Bosons with frustrated hopping on the hyperkagome lattice at fixed chemical potential: moment bootstrap

Each site of the infinite hyperkagome lattice (corner-sharing triangles in three dimensions) holds any number of bosons, n = b†b. A site has 4 neighbours.
H = Σ_⟨ij⟩ (b_i†b_j + h.c.) + 6 Σ n_i(n_i − 1) − 6 Σ n_i.
Bound e, the lowest energy per site over all particle numbers.

Bounds and proved ranges are rounded outwards (lower ends down, upper ends up). Gaps come from the rounded bounds.

For a first lower bound, dropping (b_i + b_j)†(b_i + b_j) ≥ 0 from every bond leaves 6n(n − 1) − 10n on each site. For n = 0, 1, 2, … this convex function starts 0, −10, −8, 6, so e ≥ −10.

Trial states give the upper bounds −5.999 from a mean-field product with ⟨n⟩ = 1.00 and |⟨b⟩| = 0.001; −6.275 from a product of clusters of 4 sites.

The bootstrap works with the moments of a large periodic lattice's ground state, which stays a ground state when averaged over the space group, complex conjugation and the global phase. Let 1 be a neighbour of site 0, and average over the choices. Then
e = −6⟨n⟩ + 6⟨b†²b²⟩ + 4⟨b₀†b₁⟩.
Minimizing this under constraints that the ground state obeys gives a lower bound. For any operators O, the matrix ⟨O†O′⟩ is positive (positivity), and ⟨[H, O]⟩ = 0 (stationarity). As no O can lower the energy, the matrix G(O, O′) = ½⟨O†[H, O′] + O′†[H, O]⟩ is positive too (stability). For example,
G(b, b) = 6⟨n⟩ − 12⟨b†²b²⟩ − 4⟨b₀†b₁⟩
G(b†, b†) = −6 + 18⟨n⟩ + 12⟨b†²b²⟩ + 4⟨b₀†b₁⟩
G(n, n) = −4⟨b₀†b₁⟩
G(b², b²) = −24⟨b†³b³⟩ − 8⟨b₀†²b₀b₁⟩
G(b†b², b†b²) = −6⟨b†²b²⟩ − 30⟨b†³b³⟩ − 12⟨b†⁴b⁴⟩ − 8⟨b₀†²b₀b₁⟩ − 4⟨b₀†³b₀²b₁⟩
G(b†², b†²) = 144⟨n⟩ + 144⟨b†²b²⟩ + 24⟨b†³b³⟩ + 16⟨b₀†b₁⟩ + 8⟨b₀†²b₀b₁⟩
G(b, b†b²) = −6⟨b†²b²⟩ − 12⟨b†³b³⟩ − 4⟨b₀†²b₀b₁⟩

The first rung is positivity for the operators 1, b₀², b₀³, and b, b† and n on site 0 and its 4 neighbours. Later rungs add stationarity and stability, which grow with the moments in use, and these groups of operators with their adjoints (not counting any that the first rung has):
hops (8 operators): b_i†b_j, n_j on bonds at site 0
far (48 operators): b within three steps
two-step (28 operators): b_i†b_k for two-step paths that contain site 0, other than the hops
cubics (42 operators): b_i, n_i b_i, n_i b_j, b_i†b_j² on the hops' bonds
pairs (17 operators): b_i², b_i b_j there
quartics (25 operators): b_i†²b_i², b_i†²b_i b_j, n_i n_j there
integers: ⟨O†(n₀ − m)(n₀ − m − 1)O′⟩ is positive, for m = 0…3 and O of degree 2 or less
Each dual certificate is checked in interval arithmetic. Its residual is controlled by a priori bounds ⟨b†ᵏbᵏ⟩ ≤ 1.9, 1.6, 0.76, 0.57, … for k = 1, 2, …, which follow from G(bᵏ, bᵏ) ≥ 0.

Each row keeps the earlier constraints. Where there was a choice, the first column shows the gap that each candidate would leave, and the best was taken. Gaps to −6.275 are relative to the size of the best trial state's hopping energy, which is 0.499.
gap if added | added | moments | largest matrix | e ≥ | gap | seconds (other candidates excluded)
– | first rung | 9 | 6 | −8.167 | 379% | 0.02
– | stationarity and stability | 15 | 6 | −8.167 | 379% | 0.03
hops 137%, far 379%, two-step 263%, cubics 165%, pairs 379%, quartics 346%, integers 346% | hops | 58 | 14 | −6.961 | 137% | 0.05
far 137%, two-step 94%, cubics 102%, pairs 116%, quartics 76%, integers 137% | quartics | 154 | 39 | −6.652 | 76% | 0.1
far 76%, two-step 63%, cubics 69%, pairs 76%, integers 74% | two-step | 370 | 67 | −6.589 | 63% | 0.6
far 62%, cubics 61%, pairs 63%, integers 62% | cubics | 511 | 67 | −6.578 | 61% | 1
far 58%, pairs 61%, integers 60% | far | 1022 | 67 | −6.563 | 58% | 4
pairs 58%, integers 57% | integers | 1035 | 67 | −6.558 | 57% | 4
– | pairs | 1035 | 67 | −6.558 | 57% | 5
The last rung has 125 stationarity equations. Its gap is 114% without stability, 94%* without quartics, 65% without hops, 61% without cubics, 60% without two-step, 59% without far, 58% without integers and still 57% without stationarity or without pairs. An asterisk means that the solver stalled short of the optimum, and the entry is the best that was certified with those constraints or some of them.

Some optimal moments of the first and last rungs follow. They are uncertified, and quantities at an optimum use their unrounded values. Extremizing a moment on the last rung, with the energy held below the best trial state's, proves a range for it. A dash marks a first-rung moment that isn't in e, or a range that wasn't calculated.
moment | first rung | last rung | proved range
⟨n⟩ | 1.167 | 1.008 | 0.938 to 1.039
⟨b†²b²⟩ | 0.19 | 0.08 | 0.04 to 0.16
⟨b₀†b₁⟩ | −0.58 | −0.25 | −0.29 to −0.16
⟨n₀n₁⟩ | – | 0.998 | –
⟨b†³b³⟩ | – | 0.001 | –
At the last optimum, G(b, b†b²)² ≤ G(b, b) G(b†b², b†b²) reads 0.0209² ≤ 6.06 × 0.541. The bounds leave open whether the density is exactly 1. In all, −6.558 ≤ e ≤ −6.275. Fitted to the last rung's moments, the operator A ≈ b₀ + 5.14n₀b₀ + 0.91 Σ_j b_j + 0.032n₀ Σ_j b_j + 0.9 Σ_j n_j b_j has ⟨A†A⟩ = 0.021 before rounding, against 1.0 for its first term alone, so its square is a nearly tight constraint.

With stationarity, stability, hops, quartics and two-step added, at other chemical potentials:
coefficient of Σ n | e ≥ | trial state's e | ⟨n⟩
0 | −0.97 | −0.63 | 0.32 to 0.98
−3 | −3.68 | −3.27 | 0.75 to 1.08
−9 | −9.84 | −9.35 | 0.94 to 1.63
−12 | −14.30 | −13.48 | 1.22 to 1.98